Bound states of a waveguide link with two leads

· · · · A · · · · ·
· · · · B · C · · ↑
↑ · · D E F G H I J
K L M N O P · Q · ·
· R S · T · · U V ·

A to V are unit squares. Each arrow continues its row or column to infinity. With hard walls, bound the eigenvalues λₙ of −∇² below the continuum.

Bounds are rounded outwards (lower ones down, upper ones up). Gaps and binding energies come from the printed numbers.

The leads are 1 wide, so the continuum's edge is π² = 9.869604. Cutting off the leads and separating these pieces, with Neumann conditions on all sides that aren't entirely wall, can only lower any level that lies below the edge:

piece | size | hard on | levels/π²
AB | 1×2 | left, right, top | too high: 1 + (1/4)² = 17/16
CG, DN, FP | 1×2 | bottom, top | 0 + (1/2)² = 1/4; too high: 0 + 1 = 1
EO | 1×2 | no side | 0 + 0 = 0; 0 + (1/2)² = 1/4; too high: 0 + 1 = 1
H | 1×1 | top | 0 + (1/2)² = 1/4; too high: 1 + (1/2)² = 5/4
I | 1×1 | bottom, top | too high: 0 + 1 = 1
J | 1×1 | right, bottom | (1/2)² + (1/2)² = 1/2; too high: (1/2)² + (3/2)² = 5/2
K | 1×1 | left, bottom | (1/2)² + (1/2)² = 1/2; too high: (1/2)² + (3/2)² = 5/2
LMRS | 2×2 | bottom, top | 0 + (1/2)² = 1/4; (1/2)² + (1/2)² = 1/2; too high: 0 + 1 = 1
Q | 1×1 | left, right | too high: 1 + 0 = 1
T | 1×1 | left, right, bottom | too high: 1 + (1/2)² = 5/4
UV | 2×1 | left, right, bottom | (1/2)² + (1/2)² = 1/2; too high: 1 + (1/2)² = 5/4

With eleven values below 1, at most eleven levels lie there. Hard walls around DEFNOP (3×2, with 13/36 and 25/36) and LMRS (2×2, with 1/2) prove at least three.

Cut each lead off. A hard wall at the cut raises the levels. A Robin wall with the coefficient κ = √(t − ε), where t is that lead's threshold, can only lower any level that lies below the energy ε. With ε at the edge, finite elements (Lehmann–Goerisch from below, Ritz from above) bracket the count:

lead kept, in widths | Robin levels ≥ | hard levels ≤ | count | time
0 | 2.935, 4.438, 6.099, 7.291, 8.015, 8.096, 8.279, 9.041, 9.723, 10.28 | 2.936, 4.482, 6.106, 7.326, 8.071, 8.885, 9.549, 9.912 | 7 to 9 | 0.7 s
1/2 | 2.935, 4.462, 6.102, 7.313, 8.066, 8.574, 8.827, 9.166, 9.733, 10.26 | 2.936, 4.466, 6.104, 7.319, 8.070, 8.806, 9.244, 9.674, 10.06 | 8 to 9 | 0.8 s
3/2 | 2.935, 4.464, 6.103, 7.315, 8.067, 8.694, 8.975, 9.290, 9.742, 10.21 | 2.936, 4.465, 6.104, 7.317, 8.069, 8.724, 9.037, 9.411, 9.798, 10.36 | 9 | 0.8 s

Putting ε at each level gives the lower bounds below, and trial tails that decay at the rate κ give the upper ones. Binding is the edge minus the upper bound.

n | κ | lower | upper | binding/edge | gap/binding
1 | 2.632 | 2.93570 | 2.93573 | 70.3% | 0.00043%
2 | 2.324 | 4.46435 | 4.46438 | 54.8% | 0.00056%
3 | 1.94 | 6.10341 | 6.10353 | 38.2% | 0.0032%
4 | 1.597 | 7.31601 | 7.31654 | 25.9% | 0.021%
5 | 1.341 | 8.06786 | 8.06856 | 18.2% | 0.039%
6 | 1.077 | 8.70919 | 8.70935 | 11.8% | 0.014%
7 | 0.9296 | 9.00495 | 9.00512 | 8.76% | 0.020%
8 | 0.7267 | 9.34104 | 9.34123 | 5.35% | 0.036%
9 | 0.3344 | 9.75739 | 9.75768 | 1.13% | 0.26%

So exactly nine levels lie below the edge. The maps give the trial probabilities in percent (uncertified), with the sign of ψ, or ± where both signs matter.

n = 1, with under 1% in the leads:
 ·  ·  ·  · <1  ·  ·  ·  ·  ·
 ·  ·  ·  ·  1  · <1  ·  ·  ·
 ·  ·  ·  9 30 10 <1 <1 <1 <1
<1 <1 <1 10 30  9  · <1  ·  ·
 · <1 <1  ·  1  ·  · <1 <1  ·

n = 2, with under 1% in the leads:
  ·   ·   ·   ·  <1   ·   ·   ·   ·   ·
  ·   ·   ·   ·  <1   ·  <1   ·   ·   ·
  ·   ·   ·  <1  <1  −1  <1  <1  <1  <1
 +1 +27 +27  +2  <1  <1   ·  <1   ·   ·
  · +21 +21   ·  <1   ·   ·  <1  <1   ·

n = 3, with under 1% in the leads:
  ·   ·   ·   ·  <1   ·   ·   ·   ·   ·
  ·   ·   ·   ·  <1   ·  +1   ·   ·   ·
  ·   ·   · −14  ±7 +25  +7  +1  <1  <1
 <1  +1  ±1 −21  ±7 +14   ·  <1   ·   ·
  ·  +1  <1   ·  <1   ·   ·  <1  <1   ·

n = 4, with under 1% in the leads:
  ·   ·   ·   ·  <1   ·   ·   ·   ·   ·
  ·   ·   ·   ·  <1   ·  +5   ·   ·   ·
  ·   ·   ·  +2  ±1  ±2 +30 +38  +5  <1
 <1  <1  <1  +3  ±2  −2   ·  +9   ·   ·
  ·  <1  <1   ·  <1   ·   ·  +1  <1   ·

n = 5, with under 1% in the leads:
  ·   ·   ·   ·  +1   ·   ·   ·   ·   ·
  ·   ·   ·   ·  +9   ·  <1   ·   ·   ·
  ·   ·   ·  +6 +33  +3  <1  −1  <1  <1
 <1  <1  <1  −4 −30  −7   ·  <1   ·   ·
  ·  <1  <1   ·  −6   ·   ·  <1  <1   ·

n = 6, with 8% in the leads:
  ·   ·   ·   ·  <1   ·   ·   ·   ·   ·
  ·   ·   ·   ·  <1   ·  −1   ·   ·   ·
  ·   ·   ·  ±1  +2  −6  −7  +7  +4  +3
+17 +13 −10  −6  +3  ±1   ·  +4   ·   ·
  ·  +2  −3   ·  <1   ·   ·  +2  <1   ·

n = 7, with 14% in the leads:
  ·   ·   ·   ·  <1   ·   ·   ·   ·   ·
  ·   ·   ·   ·  −1   ·  +3   ·   ·   ·
  ·   ·   ·  +1  −2  ±2 +11  −4  −8  −9
+18  +9  −2  +2  ±1  <1   ·  −4   ·   ·
  ·  ±1  −4   ·  <1   ·   ·  −3  −1   ·

n = 8, with 24% in the leads:
  ·   ·   ·   ·  <1   ·   ·   ·   ·   ·
  ·   ·   ·   ·  <1   ·  <1   ·   ·   ·
  ·   ·   ·  <1  −1  +1  +1  −2  +9 +31
 +1  <1  <1  +1  −1  <1   ·  −9   ·   ·
  ·  <1  <1   ·  <1   ·   · −15  −4   ·

n = 9, with 12% in the leads:
  ·   ·   ·   ·  <1   ·   ·   ·   ·   ·
  ·   ·   ·   ·  −1   ·  <1   ·   ·   ·
  ·   ·   ·  +1  −2  +5  ±1  −5  ±1  +2
 +3  ±1  +4  +6  −4  +2   ·  +7   ·   ·
  ·  −3  −1   ·  −1   ·   · +29  +9   ·